Delsarte–Yudin bounds for 30 axes on ℝP² with the soft-core repulsion 1/(1 + (r/0.8)³)

N = 30 undirected axes in ℝ³ act as classical particles. Two at an angle θ have the distance r = sin θ. The energy E sums 1/(1 + (r/0.8)³) over all 435 pairs, and E₀ is its minimum. Particles may coincide.

Bounds, including those on the energy's second difference in N, are rounded outwards (lower ones down, upper ones up). Gaps and the slack on the trial come from the printed bounds, and shares of the slack are rounded so that they add up.

Write 1/(1 + (r/0.8)³) as f(t), with t = cos²θ. The zonal polynomials of ℝP² are P₁ = (3t − 1)/2, P₂ = (35t² − 30t + 3)/8, P₃ = (231t³ − 315t² + 105t − 5)/16, P₄ = (6435t⁴ − 12012t³ + 6930t² − 1260t + 35)/128, P₅ = (46189t⁵ − 109395t⁴ + 90090t³ − 30030t² + 3465t − 63)/256, … By the addition theorem, each structure factor S_k = 1 + (1/15) Σ_pairs P_k(t) is a sum of squares. For h = Σ c_k P_k,
E = 450 c₀ − 15 h(1) + Σ_pairs (f − h) + 15 Σ_(k≥1) c_k S_k,
so E₀ ≥ 450 c₀ − 15 h(1) if h ≤ f and c₁, c₂, … ≥ 0. Numerically f = 0.522 + 0.433 P₁ + 0.0868 P₂ − 0.0121 P₃ − 0.0165 P₄ − 0.00774 P₅ − 0.00280 P₆ + … The negative P₃ term rules out h = f.

Linear programs find h, and interval arithmetic proves h ≤ f. The dual optimum (uncertified) gives a particle w partners at each contact point t, and its first negative S_k shows the least degree worth trying next.
degree | t (w) with w ≥ 0.01 | f(t) | lower bound | next S_k ≤ −0.002 (k ≤ 30) | seconds
1 | 0.31 (29) | 0.472 | 205.3 | S₂ = −9.7 | 0.03
2 | 0 (4), 0.249 (21.4), 1 (3.7) | 0.339, 0.44, 1 | 216.374 | S₅ = −0.30 | 0.02
5 | 0 (3.7), 0.245 (21.6), 1 (3.7) | 0.339, 0.438, 1 | 216.374 | – | 0.04

The best of 300 descents puts the particles on 7 sites, to within r = 0.02: 2 sites holding 5 and 5 sites holding 4. Pairs of sites lie at t = 0 (×2), 0.048 (×1), 0.055 (×1), 0.114 (×4), 0.164 (×1), 0.275 (×4), 0.298 (×2), 0.376 (×4), 0.382 (×2). Its S_k start 0.0029, 0.022, 8.4, 4.5, 2.2, 4.8. Its verified energy gives 216.374 ≤ E₀ ≤ 216.600. Random positions average 227.01, so the correlation energy (the amount that the upper bound saves) is 10.41. Relative to the correlation energy, the gap is 109% at degree 1, 2.2% at 2 and 2.2% at 5.

A short certificate is exactly
h = 0.51414 + 0.4088 P₁ + 0.077 P₂,
with h ≤ f proved on 16 subintervals. It has h(1) = 0.99994 against f(1) = 1, so E₀ ≥ 216.363. Its slack on the trial is 0.237. From unrounded values, the S_k supply 18.6% of that, including S₁ (7.6%) and S₂ (11.0%). The table shares out the rest, assigning the trial's pairs to the nearest local minimum of f − h.
t | P₁, P₂ | f | h | pairs | share of slack
0 | −0.5, 0.375 | 0.33862 | 0.33862 | 144 | 19.4%
0.249 | −0.127, −0.287 | 0.44031 | 0.44029 | 241 | 60.7%
1 | 1, 1 | 1.00000 | 0.99994 | 50 | 1.3%

The same h gives E₀ ≥ 0.25707N² − 0.49997N for every N.
N | lower | trial's sites × occupancy | upper
28 | 187.543 | 1×5 + 5×4 + 1×3 | 187.796
29 | 201.696 | 5×5 + 1×4 | 201.897
30 | 216.363 | 2×5 + 5×4 | 216.600
31 | 231.545 | 3×5 + 4×4 | 231.782
32 | 247.240 | 4×5 + 3×4 | 247.468
With the best bounds for 30, this puts E₀(31) − 2E₀(30) + E₀(29) between 0.04 and 0.94.

Must particles come close? If all pairs have r ≥ r₀, h ≤ f is only needed there, and degree 30 gives E ≥ 216.395 for r₀ = 0.02, E ≥ 216.507 for r₀ = 0.05 and E ≥ 217.005 for r₀ = 0.1. The last exceeds the upper bound, so every ground state has a pair with r < 0.1.